Bound states of a network with nine attractive vertices and two leads

The wires are AC, BD, CE, FN, GH, GK, HK of length 1; AB, CF, DG, HJ, KN of length 2; DM, EM, GI, JL, LM of length 3. Half-infinite leads start at M (two of them). A continuous ψ has the energy ∫ψ′² + Σαψ(vertex)², with α = −1 at A, B, D, E, F, J, L, M and N; α = 0 at G, H, I and K; α = 2 at C. Count the levels λ = −κ² below the continuum, and bound them.

Bounds on λ and κ are rounded outwards (lower ones down, upper ones up), and for the supersolution κ coth κℓ is rounded down and κ/sinh κℓ up. Percentages and factors come from the printed bounds, and are rounded up.

For given vertex values, named after the vertices, the least energy is approached with ψ linear on the wires and nearly constant on the leads:

A²/2 + B²/2 + 9C²/2 + 5D²/6 + E²/3 + F²/2 + 17G²/6 + 5H²/2 + I²/3 − J²/6 + 5K²/2 − L²/3 + N²/2 − AB − 2AC − 2BD − 2CE − CF − DG − 2DM/3 − 2EM/3 − 2FN − 2GH − 2GI/3 − 2GK − HJ − 2HK − 2JL/3 − KN − 2LM/3
= (1/3)(I − G)² + (1/2)(A − B − 2C)² + (1/3)(E − 3C − M)² + (1/2)(F − C − 2N)² − (1/6)(J + 3H + 2L)² + (1/3)(L + 3H − M)² − (3/2)(N + 2C/3 + K/3)² − (1/3)(C + 3B − K + 3M)² + 3(B − D/3 − K/3 + M)² − (2/3)(M − D − 3H/2)² + (7/6)(D − 3G/7 + 6H/7 − 2K/7)² + (16/7)(G − H/4 − K/2)² + (3/2)(H − 2K/3)² + (4/3)K².

With four negative squares, there are exactly four negative levels.

Cutting every wire at its midpoint lowers all levels, and forcing ψ = 0 at a vertex's neighbours raises the lowest. Either way, each attractive vertex is left at the centre of a star, whose κ solves one equation.

vertex | cut star | pinned star
A, B, F, N | κ[tanh(κ/2) + tanh(κ)] = 1, κ ≤ 0.888 | unbound: Σ1/ℓ = 3/2 ≥ 1
D | κ[tanh(κ/2) + tanh(κ) + tanh(3κ/2)] = 1, κ ≤ 0.627 | unbound: Σ1/ℓ = 11/6 ≥ 1
E | κ[tanh(κ/2) + tanh(3κ/2)] = 1, κ ≤ 0.816 | unbound: Σ1/ℓ = 4/3 ≥ 1
J | κ[tanh(κ) + tanh(3κ/2)] = 1, κ ≤ 0.714 | κ[coth(2κ) + coth(3κ)] = 1, κ ≥ 0.323
L | κ[2 tanh(3κ/2)] = 1, κ ≤ 0.661 | κ[2 coth(3κ)] = 1, κ ≥ 0.429
M | κ[2 + 3 tanh(3κ/2)] = 1, κ ≤ 0.305 | unbound: Σ1/ℓ = 1 ≥ 1

So −0.789 ≤ λ₁ ≤ −0.184.

For given vertex values, the least energy plus κ²∫ψ² is a quadratic form. Its matrix Q has the diagonal α + κ×(leads) + Σκ coth κℓ and the off-diagonals −κ/sinh κℓ. At κ = 0.73, (κ coth κℓ, κ/sinh κℓ) is (1.171, 0.917) for ℓ = 1; (0.813, 0.359) for ℓ = 2; (0.748, 0.166) for ℓ = 3. Rounded down and applied to (6, 6, 4, 4, 5, 22, 2, 2, 1, 2, 4, 2, 1, 22), Q gives

A: 0.984×6 − 0.359×6 − 0.917×4 = 0.082
B: 0.984×6 − 0.359×6 − 0.917×4 = 0.082
C: 5.155×4 − 0.917×(6 + 5) − 0.359×22 = 2.635
D: 1.732×4 − 0.917×6 − 0.359×2 − 0.166×1 = 0.542
E: 0.919×5 − 0.917×4 − 0.166×1 = 0.761
F: 0.984×22 − 0.359×4 − 0.917×22 = 0.038
G: 3.903×2 − 0.359×4 − 0.917×(2 + 4) − 0.166×1 = 0.702
H: 3.155×2 − 0.917×(2 + 4) − 0.359×2 = 0.09
I: 0.748×1 − 0.166×2 = 0.416
J: 0.561×2 − 0.359×2 − 0.166×2 = 0.072
K: 3.155×4 − 0.917×(2 + 2) − 0.359×22 = 1.054
L: 0.496×2 − 0.166×(2 + 1) = 0.494
M: 2.704×1 − 0.166×(4 + 5 + 2) = 0.878
N: 0.984×22 − 0.917×22 − 0.359×4 = 0.038

Such a positive vector with no negative row (a supersolution) makes Q positive semidefinite, so λ₁ ≥ −0.5329. In general Q has one negative pivot for each level below −κ². Take the pivots from A to N.

At κ = 0.718 they are 0.970, 0.835, 4.13, 0.662, 0.688, 0.926, 3.67, 2.91, 0.729, 0.497, 2.41, 0.417, 2.48, 0.00068, and at 0.717 the negative one is N's −0.0026, so −0.5156 ≤ λ₁ ≤ −0.5140.
At κ = 0.616 they are 0.854, 0.673, 3.67, 0.091, 0.269, 0.603, −0.754, 4.15, 0.685, 0.340, 4.05, 0.178, 4.92, 0.0022, and at 0.615 the negative ones are G's −2.0 and N's −0.033, so −0.3795 ≤ λ₂ ≤ −0.3782.
At κ = 0.569 they are 0.805, 0.600, 3.41, −0.254, 0.624, 0.786, 3.95, 2.68, 0.595, 0.245, 2.03, 0.018, 0.0046, −3.35, and at 0.568 the negative ones are D's −0.26, M's −0.57 and N's −0.38, so −0.3238 ≤ λ₃ ≤ −0.3226.
At κ = 0.281 they are 0.578, 0.188, −0.582, 27.0, 0.175, 0.428, 2.86, 2.26, 0.373, −0.140, 2.00, 0.260, −0.022, 0.624, and at 0.28 the negative ones are C's −0.62, J's −0.14, M's −0.037 and N's −0.28, so −0.07897 ≤ λ₄ ≤ −0.07840.

Against those upper bounds, κ² of the deepest cut stars overstates the binding energies by at most 54%, a factor of 2.1, a factor of 2.5 and a factor of 11, and the supersolution, with κ set just above the numerical ground state's, overstates the first by at most 3.7%.

With R the inverse of the zero-energy form's matrix, changing one α by −1/Rᵥᵥ makes that form singular, and a level passes through zero.

vertex | α | Rᵥᵥ | the count becomes
A | −1 | 4 | 5 for α < −5/4
B | −1 | 1/4 | 5 for α < −5
C | 2 | 21/16 | 5 for α < 26/21 ≈ 1.24
D | −1 | 21/16 | 5 for α < −37/21 ≈ −1.76
E | −1 | 12 | 5 for α < −13/12 ≈ −1.08
F | −1 | −3/16 | 3 for α ≥ 13/3
G | 0 | 13/16 | 5 for α < −16/13 ≈ −1.23
H | 0 | 1 | 5 for α < −1
I | 0 | 61/16 | 5 for α < −16/61 ≈ −0.262
J | −1 | 21/4 | 5 for α < −25/21 ≈ −1.19
K | 0 | 3/4 | 5 for α < −4/3
L | −1 | 105/16 | 5 for α < −121/105 ≈ −1.15
M | −1 | 9/16 | 5 for α < −25/9 ≈ −2.78
N | −1 | 0 | 4 for every α